Exactly solvable pieces for the spin-5/2 Heisenberg model on a bond-depleted body-centred cubic lattice, J = (1, 1, 1)

Spins 5/2 sit on an infinite body-centred cubic lattice with 1/4 of its bonds removed. Its 3D cell has four sites (A, B1, B2, C), and C(1,1,0) is C shifted by (1,1,0) cells. Each cell's twelve bonds form three symmetry classes:
class 1, J₁ = 1: B1–C, B1–C(1,1,0), B2–C(1,0,1), B2–C(0,1,1) (making sheets)
class 2, J₂ = 1: A–B1(1,0,0), A–B1(0,−1,0), A–B2, A–B2(1,−1,0) (making sheets)
class 3, J₃ = 1: A–B1, A–B1(1,−1,0), A–B2(1,0,0), A–B2(0,−1,0) (making sheets)
H = Σ J Sᵢ·Sⱼ counts each bond once, with ħ = 1. Bound the ground-state energy per site, e.

Decimal bounds are rounded outwards (lower ones down, upper ones up). Gaps and percentages come from the printed numbers.

Let cₖ be the mean of ⟨S·S⟩ over class k. The classes have 1, 1 and 1 bonds per site, so e = c₁ + c₂ + c₃. An operator inequality on a small piece, averaged over its symmetry copies, constrains c₁, c₂ and c₃ in any state. Minimizing e under such constraints gives a lower bound. A piece's sites are numbered as listed, and a sum of spins shares its letter with its quantum number.

Single bonds allow −35/4 ≤ c₁, c₂, c₃ ≤ 25/4, so e ≥ −105/4, with the optimum c = (−35/4, −35/4, −35/4).

Stars.
(a) On the six-arm star {B1, A, C, A(−1,0,0), A(0,1,0), A(−1,1,0), C(1,1,0)}, K = S₂+…+S₇ and T = S₁+K give S₁·K = (1/2)T(T+1) − (1/2)K(K+1) − 35/8, with minimum −40 at (K, T) = (15, 25/2) (next −75/2 at (14, 23/2), then −35 at (13, 21/2)). Its bonds 1–3, 1–7 (class 1), 1–4, 1–5 (class 2) and 1–2, 1–6 (class 3) give 2c₁ + 2c₂ + 2c₃ ≥ −40, which the last optimum's −105/2 violates.
By (a), e = (1/2)(2c₁ + 2c₂ + 2c₃) ≥ −20, now at c = (−55/8, −55/8, −25/4).

Complete multipartite pieces.
(b) On the complete bipartite graph of 2 + 4 sites {A, A(1,0,0), B1(1,0,0), B2(1,0,0), B1(1,−1,0), B2(1,−1,0)}, K = S₁+S₂, L = S₃+S₄+S₅+S₆ and T = K+L give K·L = (1/2)T(T+1) − (1/2)L(L+1) − (1/2)K(K+1), with minimum −55 at (K, L, T) = (5, 10, 5) (next −50 at (5, 9, 4)). Its bonds 1–3, 1–6, 2–4, 2–5 (class 2) and 1–4, 1–5, 2–3, 2–6 (class 3) give 4c₂ + 4c₃ ≥ −55, which the last optimum's −105/2 satisfies.
They gain nothing, as c = (−55/8, −55/8, −25/4) still satisfies both inequalities kept for these pieces. The other is 2c₁ + 2c₂ ≥ −30, from equal weights on the square {A, C(1,0,0), B1(1,0,0), B1(0,−1,0)} (opposite corners first).

Trial states give upper bounds.
Put B1 and B2 down and A and C up in every cell. Then 4 of 4, 4 of 4 and 4 of 4 bonds are antiparallel, so c = (−25/4, −25/4, −25/4) and e ≤ −75/4 = −18.75.
On each antiparallel bond, with i up and j down, now apply exp(−2iθ SˣᵢSʸⱼ), and write s = sin θ, u = cos θ. These gates commute, and a partner of spin S shortens a site's mean spin by u^(2S). Summing 2S over a site's partners gives m = 40 (A), 30 (B1, B2) and 20 (C). With g = uᵐ⁻¹, a gated bond's ⟨S·S⟩ is multiplied by gᵢgⱼ + s(gᵢ + gⱼ):
  c₁ = −(25/4)u⁴⁸ − (25/4)su¹⁹ − (25/4)su²⁹
  c₂ = −(25/4)u⁶⁸ − (25/4)su²⁹ − (25/4)su³⁹
  c₃ = −(25/4)u⁶⁸ − (25/4)su²⁹ − (25/4)su³⁹
At s = 0.03, c ≈ (−6.487359, −6.430868, −6.430868) and e ≤ −19.3490.

Each row keeps the pieces above it, except in the last column. Gaps run from the exact fractions above to the −19.3490 of the gated state, relative to its magnitude.
pieces added | inequalities kept for these pieces (the strongest for each left side) | e ≥ | gap | e ≥ from these and single bonds
single bonds | 6 | −26.2500 | 36% | −26.2500
stars | 18 | −20.0000 | 3.4% | −20.0000
complete multipartite pieces | 2 | −20.0000 | 3.4% | −22.5000
The last column also rests on:
  for complete multipartite pieces, e = c₁ + (1/4)(4c₂ + 4c₃) ≥ −35/4 − 55/4 = −45/2
Of the inequalities kept in all rows together, 17 aren't printed above, as no bound in the table needs them.

So −20.0000 ≤ e ≤ −19.3490. With e ≤ −19.3490, single bonds and the lettered inequalities force c₁ ≤ −5.599; c₂ ≤ −1.849; c₃ ≤ −1.849.

Varying J₃ alone also uses:
  4c₃ ≥ −55/2, from equal weights on the four-arm star {A, B1, B2(1,0,0), B2(0,−1,0), B1(1,−1,0)}
  4c₂ ≥ −55/2, from equal weights on the four-arm star {A, B2, B1(1,0,0), B1(0,−1,0), B2(1,−1,0)}
  4c₁ ≥ −55/2, from equal weights on the four-arm star {C, B1, B1(−1,−1,0), B2(−1,0,−1), B2(0,−1,−1)}
The bound is then a broken line:
J₃ | optimal c | e ≥
0 to 1 | (−55/8, −55/8, −25/4) | −55/4 − (25/4)J₃
1 to 2 | (−55/8, −25/4, −55/8) | −105/8 − (55/8)J₃